The mixture A₃B₂C in a three-dimensional trap, with Gaussian forces

Three bosons A of mass 4, two bosons B of mass 2 and one particle C of mass 3 move in ℝ³, each with p²/2m + ½mx² (ħ = ω = 1). A pair at distance r has V = 0.5 exp(−r²/2.25) for AA, V = 0.5 exp(−r²/2.25) for AB, V = −2 exp(−r²/2.25) for AC, V = exp(−r²/2.25) for BB and V = exp(−r²/2.25) for BC. E is the ground-state energy.

Bounds, including those on the pairs' levels, are rounded outwards (lower ones down, upper ones up). The gap and percentages come from the printed numbers.

The total mass is 12 + 4 + 3 = 19. Post's identity makes H − 3/2 a sum of pair terms ½wp² + ½kr² + V, with k = mm′/19 and w = (m + m′)²/(19mm′). Bazley's projection certifies their levels.
pair | number | k | w | √(wk) | first order | level ≥
AA | 3 | 16/19 | 4/19 | 0.42105 | 0.6316 + 0.3700 | 0.9925
AB | 6 | 8/19 | 9/38 | 0.3158 | 0.4737 + 0.3248 | 0.7800
AC | 3 | 12/19 | 49/228 | 0.3684 | 0.5526 − 1.4153 | −0.9850
BB | 1 | 4/19 | 4/19 | 0.2105 | 0.3158 + 0.5760 | 0.7481
BC | 2 | 6/19 | 25/114 | 0.26316 | 0.3947 + 0.6234 | 0.9108
So E ≥ 1.5 + 3 × 0.9925 + 6 × 0.7800 − 3 × 0.9850 + 0.7481 + 2 × 0.9108 = 8.7722.

The internal kinetic energy of A₃ and B₂ can be reshared, since any normalized mix of pᵢ − P/N, pⱼ − P′/N′ and two species' relative momentum is conjugate to r, with P and P′ their total momenta. A share s from N bosons of total mass M gives like pairs w = 4s/M, and n unlike pairs √w = Σ√(s(N − 1)²/Mn) + √((M + M′)²/19MM′n). A gives 0.43 (was 12/19) to AA, 0.12 (was 4/19) to AB and 0.45 (was 3/19) to AC; B gives 0.77 (was 12/19) to AB, 0.13 (was 4/19) to BB and 0.1 (was 3/19) to BC (0.66 s to optimize).
pair | w, rounded down | √(wk) | first order | level ≥
AA | 0.43 × 1/3 ≥ 0.14333 | 0.3474 | 0.5211 + 0.3884 | 0.9005
AB | [√(0.12 × 1/18) + √(0.77 × 1/24) + √(8/171)]² ≥ 0.22758 | 0.30955 | 0.4643 + 0.3272 | 0.7729
AC | [√(0.45 × 1/9) + √(25/228)]² ≥ 0.30773 | 0.44086 | 0.6613 − 1.3335 | −0.7999
BB | 0.13 × 1 ≥ 0.13000 | 0.165434 | 0.2482 + 0.6381 | 0.7115
BC | [√(0.1 × 1/8) + √(49/456)]² ≥ 0.19325 | 0.24704 | 0.3706 + 0.6392 | 0.8976
Now E ≥ 1.5 + 3 × 0.9005 + 6 × 0.7729 − 3 × 0.7999 + 0.7115 + 2 × 0.8976 = 8.9459.

From above take exp(−½Σar²), with a = 0.75 for AA, 0.31 for AB, 1.1 for AC, 0.06 for BB and 0.14 for BC. A pair has ⟨r²⟩ = (3/2)R and ⟨exp(−r²/2.25)⟩ = (1 + R/2.25)^(−3/2), where R is its resistance in a network of conductances a. Modes within A have stiffness 3 × 0.75 + 2 × 0.31 + 1 × 1.1 = 3.97 and within B have stiffness 3 × 0.31 + 2 × 0.06 + 1 × 0.14 = 1.19. Energies are rounded up.
pair | R | (3/4)a(1/m + 1/m′) | (3/4)kR | ⟨V⟩ | all such pairs
AA | 2/3.97 ≈ 0.5038 | 0.2813 | 0.3182 | 0.3693 | 2.9064
AB | (2/3)/3.97 + (1/2)/1.19 + 1/2.1181 ≈ 1.06022 | 0.1744 | 0.3349 | 0.2802 | 4.7370
AC | (2/3)/3.97 + 1/3.5434 ≈ 0.4501 | 0.4813 | 0.2133 | −1.5213 | −2.4801
BB | 2/1.19 ≈ 1.6807 | 0.0450 | 0.2654 | 0.4331 | 0.7435
BC | (1/2)/1.19 + 1/1.4695 ≈ 1.1007 | 0.0875 | 0.2607 | 0.5503 | 1.7970
With the centre of mass, E ≤ 9.2038.

So 8.9459 ≤ E ≤ 9.2038. The gap 0.2579 is 2.9% of the trial state's Σ|⟨V⟩| = 8.89, and resharing closed 40% of Post's. Gaussians of the unrounded widths overshoot the reshared levels by totals of 0.0011 for AA, 0.0191 for AB, 0.0139 for AC, 0.0450 for BB and 0.0902 for BC, leaving 0.0886 for the trial state's extra kinetic energy and rounding. Whether E is above the free 9 stays open.

Changing only AB gives:
V for AB | A's share to AB | Post | reshared | upper
−0.5 exp(−r²/2.25) | 0.272 | 4.898 | 5.136 | 5.534
0.25 exp(−r²/2.25) | 0.156 | 7.882 | 8.056 | 8.340
exp(−r²/2.25) | 0.07 | 10.338 | 10.539 | 10.807